Moments of a positive wave function for a quadratic-plus-sextic potential on the half-line

A particle on the half-line x > 0, with ψ(0) = 0, has H = −d²/dx² + V with V = x⁶/4 − x² (ħ²/2m = 1). E₀ is its lowest energy. Enclose E₀ by the method of Handy and Bessis, with no trial state.

Bounds are rounded outwards (lower ones down, upper ones up). Gaps and percentages come from the rounded numbers as printed.

Writing ψ = xf(x) makes f a radial function in 3 dimensions, with ∇²f = f″ + 2f′/x and weight x².

The lowest eigenfunction f is positive, so μₙ = (x²ⁿ e^(−x⁴/8), f) are moments of a positive measure; set μ₀ = 1. Moving H onto the test function gives Eμₙ = (H(x²ⁿ e^(−x⁴/8)), f), which fixes each next moment.

Eμ₀ = 3μ₁/2 gives μ₁ = 2E/3. Now μ₁ ≥ 0, that is E ≥ 0.

Eμ₁ = 7μ₂/2 − 6μ₀ gives μ₂ = (4E² + 36)/21. By Cauchy–Schwarz, μ₀μ₂ − μ₁² ≥ 0, that is 27 − 4E² ≥ 0. Its real zeros are near −2.60 and 2.5981. It is negative for E ≥ 2.6, so E₀ < 2.6.

Eμ₂ = 11μ₃/2 − 20μ₁ gives μ₃ = (8E³ + 632E)/231. By Cauchy–Schwarz, μ₁μ₃ − μ₂² ≥ 0, that is −4E⁴ + 355E² − 891 ≥ 0. Its real zeros are near −9.28, −1.61, 1.6078 and 9.28. It is negative on [0, 1.6], so E₀ > 1.6.

So 1.60 ≤ E₀ ≤ 2.60, a gap of 36% of the zero-point energy (2.75). Numerically (uncertified) E₀ ≈ 1.977. On the same scale the lower bounds 0.00 and 1.60 miss it by 72% and 14%, and the upper by 23%.